Quantum Max Cut on a graph with 7 vertices and 10 edges

On 7 qubits, hᵢⱼ = (1 − SWAPᵢⱼ)/2 projects on a singlet. Bound the top eigenvalue λ of Σ hᵢⱼ over the 10 edges 1–2, 1–3, 2–3, 2–5, 3–4, 3–7, 4–5, 4–7, 5–6, 6–7.

Bounds are rounded outwards (lower ones down, upper ones up). Percentages come from the printed bounds, and the share of λ that the matching achieves is rounded down.

Any state's score bounds λ from below. A maximum cut, {1,3,5,7} | {2,4,6}, misses 1–3, 3–7, and scores 8/2 as a product state. Singlets on the matching 1–3, 4–7, 5–6 leave 1/4 on the other edges, and score 3 + 7/4 = 4.75.

From above, a star of d edges has Σh ≤ (d+1)/2, so the positive parts of 2⟨h⟩ − 1 form a fractional matching. Its dual, yᵢ + yⱼ ≥ 1 with y = 1/2 on every vertex, gives λ ≤ (10 + 3.5)/2 = 6.75.

Squares of Hermitian operators are nonnegative, and expand by h² = h and {hᵢⱼ, hᵢₖ} = (hᵢⱼ + hᵢₖ − hⱼₖ)/2.
  (5 − 3(h₂₅ + h₄₅) − h₅₆)² = 25 − 15(h₂₅ + h₄₅) − 6h₅₆ − 4.5h₂₄ − 1.5(h₂₆ + h₄₆), weight 4
  (5 − 2h₅₆ − 4h₆₇)² = 25 − 12h₅₆ − 20h₆₇ − 4h₅₇, weight 3
  (3 − 2(h₁₂ + h₁₃ + h₂₃))² = 9 − 6(h₁₂ + h₁₃ + h₂₃), weight 10
  (3 − 2(h₃₄ + h₃₇ + h₄₇))² = 9 − 6(h₃₄ + h₃₇ + h₄₇), weight 10
The weighted sum is ≥ 0, with constant 4×25 + 3×25 + 10×9 + 10×9 = 355. Dropping non-edges, each coefficient of −h should reach 60:
  1–2: 10×6 = 60
  1–3: 10×6 = 60
  2–3: 10×6 = 60
  2–5: 4×15 = 60
  3–4: 10×6 = 60
  3–7: 10×6 = 60
  4–5: 4×15 = 60
  4–7: 10×6 = 60
  5–6: 4×6 + 3×12 = 60
  6–7: 3×20 = 60
So λ ≤ 355/60 < 5.9167.

Diagonalization certifies 5.56988 ≤ λ ≤ 5.56989. Measured from the lower end, the stars are 21% off and these squares 6.2%. At level k of a hierarchy, a semidefinite program finds the best sum of squares of degree-k polynomials in Paulis or swaps:
  Pauli level 1 (21 moments): λ ≤ 7.6399, 37% off
  swap level 1 (126 moments): λ ≤ 5.6759, 1.9% off
  Pauli level 2 (126 moments): λ ≤ 5.6328, 1.1% off
  swap level 2 (231 moments, 1 s): λ ≤ 5.56989, <0.001% off

Uncertified ⟨h⟩ at swap level 1 (in brackets, the top eigenstate): 0.42 (0.17) on 1–2, 0.57 (0.62) on 1–3, 0.49 (0.64) on 2–3, 0.69 (0.71) on 2–5, 0.59 (0.58) on 3–4, 0.31 (0.23) on 3–7, 0.67 (0.64) on 4–5, 0.52 (0.56) on 4–7, 0.57 (0.58) on 5–6, 0.85 (0.85) on 6–7. The relaxation puts 7.623 on the 21 pairs within {1…7}, where a total spin ≥ 1/2 allows (7 − 1)(7 + 3)/8 = 7.5. That constraint alone gives 5.6508, closing 24% of the gap.

Total spin 7/2 scores 0. For each lower total spin S, the top eigenvalue, and its bound from swap level 1 with ⟨hS²⟩ = S(S+1)⟨h⟩ imposed:
  S = 5/2, irrep [6,1], dimension 7 − 1 = 6: x/2 ≈ 2.707, where x² − 8x + 14 = 0; bound 2.708
  S = 3/2, irrep [5,2], dimension 21 − 7 = 14: 4.644; bound 4.690
  S = 1/2, irrep [4,3], dimension 35 − 21 = 14: 5.570; bound 5.640
Only S = 1/2 has a bound reaching λ.

By the printed squares alone, the matching achieves 4.75/5.9167 ≥ 80.2% of λ.